A lower bound worked in full for triplet PNP⁺ with P1–N–P2 at 105°, (4e, 4o)

The model geometry, chosen for the triplet, is linear, with these bond lengths in Å: each P–N 1.57. From there the angle P1–N–P2 is set to 105°. H is the Coulomb Hamiltonian of 4 electrons in the 4 natural orbitals of a ³B₁ CASSCF/cc-pVDZ solution, with 16 inner orbitals (8 a₁, 1 a₂, 1 b₁, 6 b₂) kept full.

Orbitals (C2v labels; main atomic weights):
1 (b₁): π(P–N); N 2p 60%, P 3p 37%
2 (a₂): nonbonding π; P 3p 100%
3 (b₂): nonbonding; P 3p 99%
4 (b₁): π*(P–N); P 3p 60%, N 2p 39%

With E_pq = Σ_σ a†_pσ a_qσ, and leaving out the constant energy of the nuclei and inner orbitals, H = Σ h_pq E_pq + ½ Σ (pq|rs)(E_pq E_rs − δ_qr E_ps). The integrals below, rounded to whole millihartrees (mEh), define this finite model, whose lower bounds say nothing about the continuum. Those not related to them by permutation symmetry are zero.
h₁₁ = −1809, h₂₂ = −1380, h₃₃ = −1321, h₄₄ = −1407, h₁₄ = −129
(11|11) = 464, (22|22) = 320, (33|33) = 316, (44|44) = 411, (11|22) = 306, (11|33) = 283, (11|44) = 424, (22|33) = 291, (22|44) = 309, (33|44) = 286
(12|12) = 51, (13|13) = 5, (14|14) = 117, (23|23) = 13, (24|24) = 76, (34|34) = 8
(11|14) = 117, (12|24) = −58, (13|34) = −5, (14|22) = −17, (14|33) = −11, (14|44) = 96

Enclose its lowest triplet energy E by a trial state and a certificate short enough to check.

Energy bounds are rounded outwards (lower ones down, upper ones up), and floors on eigenvalues and the certificate's constant are rounded down. Gaps come from the printed energies.

The determinant Φ with occupations |2110⟩ and parallel open spins has E₀ = 2h₁₁ + h₂₂ + h₃₃ + (11|11) + 2(11|22) + 2(11|33) + (22|33) − (12|12) − (13|13) − (23|23) = −4455. These orthogonal functions have its spin:
E₄₁²Φ/2, with coupling to Φ (14|14) = 117, lies −2h₁₁ + 2h₄₄ − (11|11) + (44|44) − 2(11|22) − 2(11|33) + 2(22|44) + 2(33|44) + (12|12) + (13|13) − (24|24) − (34|34) = 735 above it
E₄₂E₂₁Φ, with squared norm 2 and coupling to Φ h₁₄ + (11|14) + (12|24) + (14|22) + (14|33) = −98
E₃₁E₄₃Φ, with squared norm 2 and coupling to Φ −h₁₄ − (11|14) + (12|24) + 2(13|34) − (14|22) − (14|33) = −28
On Φ and these, H − E₀ has the lower triangle [0; 117, 735; −98, 60, 827; −28, 66, −71, 543]. The coefficients 1, −0.17, 0.13, 0.08 give E ≤ −4455 − 36.971/1.0755 ≤ −4489.37. Full CI, which is numerically exact, gives E ≤ −4490.864, so the correlation energy E₀ − E is 35.864 mEh.

On 4 electrons, H is a sum over pairs of K = (h + h′)/3 + v, where h and h′ act on the pair's two electrons and v is their repulsion. A triplet has on average 2 singlet and 4 triplet pairs. Each costs at least K's lowest eigenvalue for its spin (the D condition). The normalized pair 11 has 2×(−1809)/3 + 464 = −742.0, and 12 has (−1809 − 1380)/3 + 306 ± 51. Here are K's blocks, as rounded lower triangles, each with a floor on its eigenvalues that was proved by exact elimination.
Singlet 11, 14, 22, 33, 44: [−742.0; 104.7, −531.0; 51.0, −82.0, −600.0; 5.0, −7.1, 13.0, −564.7; 117.0, 75.0, 76.0, 8.0, −527.0] ≥ −823.2
Singlet 12, 24: [−706.0; −118.0, −544.0] ≥ −768.2
Singlet 13, 34: [−755.3; −59.0, −615.3] ≥ −776.9
Singlet 23: at least −596.4
Triplet 12, 24: [−808.0; 2.0, −696.0] ≥ −808.1
Triplet 13, 34: [−765.3; 49.0, −631.3] ≥ −781.4
Triplet 14: −765.0
Triplet 23: at least −622.4
So E ≥ −2×823.2 − 4×808.1 = −4878.8, a gap of 1082% of the correlation energy.

Holes give the Q condition. The full shell has the Fock elements F₁₁ = −1809 + 464 + 2×306 − 51 + 2×283 − 5 + 2×424 − 117 = 508, F₂₂ = −1380 + 320 + 2×306 − 51 + 2×291 − 13 + 2×309 − 76 = 612, F₃₃ = −1321 + 316 + 2×283 − 5 + 2×291 − 13 + 2×286 − 8 = 689, F₄₄ = −1407 + 411 + 2×424 − 117 + 2×309 − 76 + 2×286 − 8 = 841 and F₁₄ = 91, and the energy tr(h + F) = −3267. Its 4 holes have −F for h and the same repulsion, and form 2 singlet and 4 triplet pairs.
Singlet 11, 14, 22, 33, 44: [125.3; 122.6, 91.3; 51.0, −82.0, −88.0; 5.0, −7.1, 13.0, −143.3; 117.0, 92.9, 76.0, 8.0, −149.7] ≥ −247.3
Singlet 12, 24: [−16.3; −105.3, −99.3] ≥ −171.1
Singlet 13, 34: [−111.0; −46.3, −216.0] ≥ −233.6
Singlet 23: at least −129.7
Triplet 12, 24: [−118.3; −10.7, −251.3] ≥ −252.2
Triplet 13, 34: [−121.0; 36.3, −232.0] ≥ −242.9
Triplet 14: at least −142.7
Triplet 23: at least −155.7
So E ≥ −3267 − 2×247.3 − 4×252.2 = −4770.4, a gap of 779%.

Subtracting squares first does better. Let γ_pq = ⟨E_pq⟩ and Γ_pq,rs = Σ_στ ⟨a†_pσ a†_qτ a_sτ a_rσ⟩ = Γ_qp,sr = Γ_rs,pq in a real state, so that ⟨H⟩ = Σ h_pq γ_pq + ½ Σ (pr|qs) Γ_pq,rs. ‖B‖² is ⟨B†B⟩ summed over any spin components, P†_pq = a†_p↑a†_q↓ + a†_q↑a†_p↓ (one term if p = q), and σ_pq = a†_p σ a_q with Pauli's matrices.
s₁ = ‖E₂₄ − 0.87E₁₂ − 0.3E₂₁ + 0.26E₄₂‖² = 0.09γ₁₁ + 0.8245γ₂₂ + γ₄₄ − 0.6γ₁₄ + 0.8469Γ₁₂,₂₁ + 1.0676Γ₂₄,₄₂ + 0.522Γ₁₁,₂₂ − 1.0524Γ₁₂,₂₄ − 1.896Γ₁₄,₂₂ + 0.52Γ₂₂,₄₄
s₂ = ‖P†₁₄ + 0.83P†₁₁ + 0.17P†₄₄‖² = 2.7178 − 1.6889γ₁₁ − 1.0289γ₄₄ − 2γ₁₄ + 0.34445Γ₁₁,₁₁ + Γ₁₄,₁₄ + Γ₁₄,₄₁ + 0.01445Γ₄₄,₄₄ + 1.66Γ₁₁,₁₄ + 0.1411Γ₁₁,₄₄ + 0.34Γ₁₄,₄₄
s₃ = ‖σ₁₄ − 0.2σ₄₁ − 0.19σ₄₄ + 0.15σ₂₂‖² = 0.12γ₁₁ + 0.0675γ₂₂ + 3.1083γ₄₄ + 0.228γ₁₄ − 2.08Γ₁₄,₁₄ − 1.04Γ₁₄,₄₁ − 0.0675Γ₂₂,₂₂ + 0.057Γ₂₄,₂₄ + 0.114Γ₂₄,₄₂ − 0.1083Γ₄₄,₄₄ + 1.2Γ₁₁,₄₄ − 0.48Γ₁₂,₂₄ − 0.24Γ₁₂,₄₂ + 0.912Γ₁₄,₄₄
s₄ = ‖P†₁₁ − 0.86P†₁₄ + 0.22P†₄₄‖² = 2.5276 − 1.7396γ₁₁ − 0.788γ₄₄ + 2.0984γ₁₄ + 0.5Γ₁₁,₁₁ + 0.7396Γ₁₄,₁₄ + 0.7396Γ₁₄,₄₁ + 0.0242Γ₄₄,₄₄ − 1.72Γ₁₁,₁₄ + 0.22Γ₁₁,₄₄ − 0.3784Γ₁₄,₄₄
s₅ = ‖E₁₃ − 0.84E₃₄ − 0.1E₄₃ + 0.08E₃₁‖² = 0.0064γ₁₁ + 1.01γ₃₃ + 0.7056γ₄₄ − 0.1344γ₁₄ + 1.0064Γ₁₃,₃₁ + 0.7156Γ₃₄,₄₃ + 0.16Γ₁₁,₃₃ − 0.3344Γ₁₃,₃₄ − 1.696Γ₁₄,₃₃ + 0.168Γ₃₃,₄₄
s₆ = ‖E₂₂ − 0.53E₁₁ − 0.38E₄₄‖² = 0.2809γ₁₁ + γ₂₂ + 0.1444γ₄₄ + 0.2809Γ₁₁,₁₁ − 1.06Γ₁₂,₁₂ + 0.4028Γ₁₄,₁₄ + Γ₂₂,₂₂ − 0.76Γ₂₄,₂₄ + 0.1444Γ₄₄,₄₄
s₇ = ‖E₃₄ + 0.83E₁₃ − 0.09E₄₃ − 0.07E₃₁‖² = 0.0049γ₁₁ + 0.697γ₃₃ + γ₄₄ − 0.14γ₁₄ + 0.6938Γ₁₃,₃₁ + 1.0081Γ₃₄,₄₃ − 0.1162Γ₁₁,₃₃ − 0.2894Γ₁₃,₃₄ + 1.6726Γ₁₄,₃₃ − 0.18Γ₃₃,₄₄

In ⟨H⟩ − 83s₁ − 153.8s₂ − 59.6s₃ − 14.6s₄ − 23s₅ − 16.9s₆ − 2s₇, these coefficients change:
constant: −2.7178×153.8 − 2.5276×14.6 ≥ −454.91
γ₁₁: −1809 − 0.09×83 + 1.6889×153.8 − 0.12×59.6 + 1.7396×14.6 − 0.0064×23 − 0.2809×16.9 − 0.0049×2 ≈ −1543.38
γ₂₂: −1380 − 0.8245×83 − 0.0675×59.6 − 16.9 ≈ −1469.36
γ₃₃: −1321 − 1.01×23 − 0.697×2 ≈ −1345.62
γ₄₄: −1407 − 83 + 1.0289×153.8 − 3.1083×59.6 + 0.788×14.6 − 0.7056×23 − 0.1444×16.9 − 2 ≈ −1526.17
γ₁₄: −258 + 0.6×83 + 2×153.8 − 0.228×59.6 − 2.0984×14.6 + 0.1344×23 + 0.14×2 ≈ 58.55
Γ₁₁,₁₁: 232 − 0.34445×153.8 − 0.5×14.6 − 0.2809×16.9 ≈ 166.98
Γ₁₂,₁₂: 306 + 1.06×16.9 ≈ 323.91
Γ₁₂,₂₁: 51 − 0.8469×83 ≈ −19.29
Γ₁₃,₃₁: 5 − 1.0064×23 − 0.6938×2 ≈ −19.53
Γ₁₄,₁₄: 424 − 153.8 + 2.08×59.6 − 0.7396×14.6 − 0.4028×16.9 ≈ 376.56
Γ₁₄,₄₁: 117 − 153.8 + 1.04×59.6 − 0.7396×14.6 ≈ 14.39
Γ₂₂,₂₂: 160 + 0.0675×59.6 − 16.9 ≈ 147.12
Γ₂₄,₂₄: 309 − 0.057×59.6 + 0.76×16.9 ≈ 318.45
Γ₂₄,₄₂: 76 − 1.0676×83 − 0.114×59.6 ≈ −19.41
Γ₃₄,₄₃: 8 − 0.7156×23 − 1.0081×2 ≈ −10.48
Γ₄₄,₄₄: 205.5 − 0.01445×153.8 + 0.1083×59.6 − 0.0242×14.6 − 0.1444×16.9 ≈ 206.94
Γ₁₁,₁₄: 234 − 1.66×153.8 + 1.72×14.6 ≈ 3.8
Γ₁₁,₂₂: 51 − 0.522×83 ≈ 7.67
Γ₁₁,₃₃: 5 − 0.16×23 + 0.1162×2 ≈ 1.55
Γ₁₁,₄₄: 117 − 0.1411×153.8 − 1.2×59.6 − 0.22×14.6 ≈ 20.57
Γ₁₂,₂₄: −116 + 1.0524×83 + 0.48×59.6 ≈ −0.04
Γ₁₂,₄₂: −34 + 0.24×59.6 ≈ −19.7
Γ₁₃,₃₄: −10 + 0.3344×23 + 0.2894×2 = −1.73
Γ₁₄,₂₂: −116 + 1.896×83 ≈ 41.37
Γ₁₄,₃₃: −10 + 1.696×23 − 1.6726×2 ≈ 25.66
Γ₁₄,₄₄: 192 − 0.34×153.8 − 0.912×59.6 + 0.3784×14.6 ≈ 90.88
Γ₂₂,₄₄: 76 − 0.52×83 = 32.84
Γ₃₃,₄₄: 8 − 0.168×23 + 0.18×2 ≈ 4.5
Sharing each, unrounded, among its equal moments gives new integrals, and a new K.
Singlet 11, 14, 22, 33, 44: [−694.96; 16.49, −632.23; 7.67, 29.25, −685.33; 1.55, 18.15, 13.00, −581.08; 20.57, 78.06, 32.84, 4.50, −603.57] ≥ −699.76
Singlet 12, 24: [−699.62; −0.11, −699.47] ≥ −699.69
Singlet 13, 34: [−699.53; −2.11, −681.74] ≥ −699.79
Singlet 23: at least −634.33
Triplet 12, 24: [−661.04; 0.07, −660.66] ≥ −661.06
Triplet 13, 34: [−660.46; 0.38, −660.79] ≥ −661.04
Triplet 14: at least −661.01
Triplet 23: at least −660.33
So E ≥ −454.91 − 2×699.79 − 4×661.06 = −4498.73, a gap of 22%, and with the short trial state −4498.73 ≤ E ≤ −4489.37.

What each square buys, with the weights optimized afresh each time:
square | E ≥ with those up to it | E ≥ with all but it
s₁ | −4781 | −4809
s₂ | −4612.7 | −4771
s₃ | −4580.9 | −4585.6
s₄ | −4545.8 | −4522.5
s₅ | −4540.8 | −4518.7
s₆ | −4499.0 | −4540.8
s₇ | −4498.6 | −4499.0

A semidefinite program over all squares of aa, a†a† and a†a (DQG) certifies −4495.65 (a gap of 13%, in 0.02 s). Adding T1 and T2′, the sums of two squares of cubic operators whose three-electron terms cancel, gives −4490.866 (within 0.002 mEh).